Lower bounds from smaller clusters, for d d d π⁻ π⁻

Five point charges move in continuous three-dimensional space, with H = Σ pᵢ²/2mᵢ + Σᵢ<ⱼ qᵢqⱼ/rᵢⱼ and ħ = 1. Particles 1 to 5 are d, d, d, π⁻, π⁻, with charges +1, +1, +1, −1, −1 and masses 17.75, 17.75, 17.75, 1.321, 1.321 in muon masses, so that energies are in muonic hartree. Only Coulomb forces act, and nothing decays. E is the bottom of the spectrum, at zero total momentum. No exclusion principle is imposed, as if identical particles were bosons or all had different internal states. Labels such as 14 name groups of particles. Bound E by splitting H.

Bounds are rounded outwards (lower ones down, upper ones up). Gaps, and percentages of them, come from the printed numbers.

If H is split into pieces, E is at least the sum of their ground energies. An attraction −g/r with kinetic energy νk²/2, where the momentum k is conjugate to the separation, has the ground energy −g²/(2ν). An isolated pair has ν = 1/mᵢ + 1/mⱼ:
attracting pairs | g | ν | energy alone
14, 15, 24, 25, 34, 35 | 1 | 1/17.75 + 1/1.321 | −0.6147

Drop the repulsions (12, 13, 23, 45) and divide each particle's kinetic energy equally among its attractions. Rounded down, the pairs get ν₁₄ = ν₁₅ = ν₂₄ = ν₂₅ = ν₃₄ = ν₃₅ = 0.2805, so E ≥ −½[6 × 1/0.2805] ≥ −10.6952. Tuning the shares was found to gain under 1%.

At zero total momentum p₁ can be eliminated, and any combination Σcₙpₙ with cⱼ − cᵢ = 1 (and c₁ = 0) is conjugate to the separation of i and j. A semidefinite program picks
k₁₄ = 0.27p₂ + 0.27p₃ + p₄ + 0.19p₅, ν₁₄ = 0.384
k₁₅ = 0.27p₂ + 0.27p₃ + 0.19p₄ + p₅, ν₁₅ = 0.384
k₂₄ = −0.27p₂ + 0.73p₄ − 0.08p₅, ν₂₄ = 0.384
k₂₅ = −0.27p₂ − 0.08p₄ + 0.73p₅, ν₂₅ = 0.384
k₃₄ = −0.27p₃ + 0.73p₄ − 0.08p₅, ν₃₄ = 0.384
k₃₅ = −0.27p₃ − 0.08p₄ + 0.73p₅, ν₃₅ = 0.384
To three decimals, Σνk² is 0.112p₂² + 0.112p₃² + 0.812p₄² + 0.812p₅² + 0.112p₂·p₃ + 0.112p₂·p₄ + 0.112p₂·p₅ + 0.112p₃·p₄ + 0.112p₃·p₅ + 0.112p₄·p₅, and twice the kinetic energy is 0.113p₂² + 0.113p₃² + 0.813p₄² + 0.813p₅² + 0.113p₂·p₃ + 0.113p₂·p₄ + 0.113p₂·p₅ + 0.113p₃·p₄ + 0.113p₃·p₅ + 0.113p₄·p₅. Unrounded, the latter minus the former is positive semidefinite. So E ≥ −½[6 × 1/0.384] = −7.8125.

A triple can also keep part of a repulsion. Each takes a positive part of the kinetic form, which fixes its three ν (rounded here, with their shares of the isolated values; the rest of each is spent in triples that lack that pair). Its energy is at least inf (hφ)/φ for its Hamiltonian h and any φ > 0 (Barta). Here log φ is a polynomial of 255 terms in compactified distances, and Bernstein expansions verify the infimum. With optimized shares:
145 (and likewise 245, 345): potential −0.18/r₁₄ − 0.18/r₁₅ + (1/3)/r₄₅, with ν₁₄ = 0.09544 (12%), ν₁₅ = 0.09544 (12%), ν₄₅ < 0.00001. Its pair 14 alone would have −0.1697, and the triple is above −0.17000.
124 (and likewise 125, 134, 135, 234, 235): potential −0.41/r₁₄ − 0.41/r₂₄ + 0.5/r₁₂, with ν₁₄ = 0.2570 (32%), ν₂₄ = 0.2570 (32%), ν₁₂ = 0.0006 (0.53%). Its pair 14 alone would have −0.3270, and the triple is above −0.32919.
So E ≥ −3 × 0.17000 − 6 × 0.32919 ≥ −2.4852.

From above, 300 correlated Gaussians give E ≤ −1.4678, in ball arithmetic. Relative to that energy:
pieces | E ≥ | gap | seconds
pairs, equal shares | −10.6952 | 629% | –
pairs, mixed momenta | −7.8125 | 432% | 0.03
triples | −2.4852 | 69% | 47
Thus −2.4852 ≤ E ≤ −1.4678, from the row for triples. Triples close 84% of the gap that pairs leave.

The rest is uncertified. The triples' own trial energies add up to −2.4717, so up to about 1.3% of their gap comes from bounding them, and the rest from the splitting. With the repulsions dropped, the best triples would give about −7.45. In the Gaussian state the repulsion is 1.75 (12, 13, 23) and 0.637 (45), or 38% of the pairs' gap of 6.3447. Each triple's mean in that state exceeds its bound. The last column is the loss, relative to |E|, of the best splitting without that triple and its copies.
triple | mean | excess, over all copies | loss without it
145 (×3) | −0.01796 | 0.45612 | 21%
124 (×6) | −0.23567 | 0.56112 | 250%

The relaxations' optimal ⟨1/r⟩, beside the Gaussian state's:
pairs | coupling | pairs' optimum | triples' optimum | Gaussians
12, 13, 23 | +1 | dropped | 0.24 | 0.584
14, 15, 24, 25, 34, 35 | −1 | 2.60 | 0.94 | 0.887
45 | +1 | dropped | under 0.004 | 0.637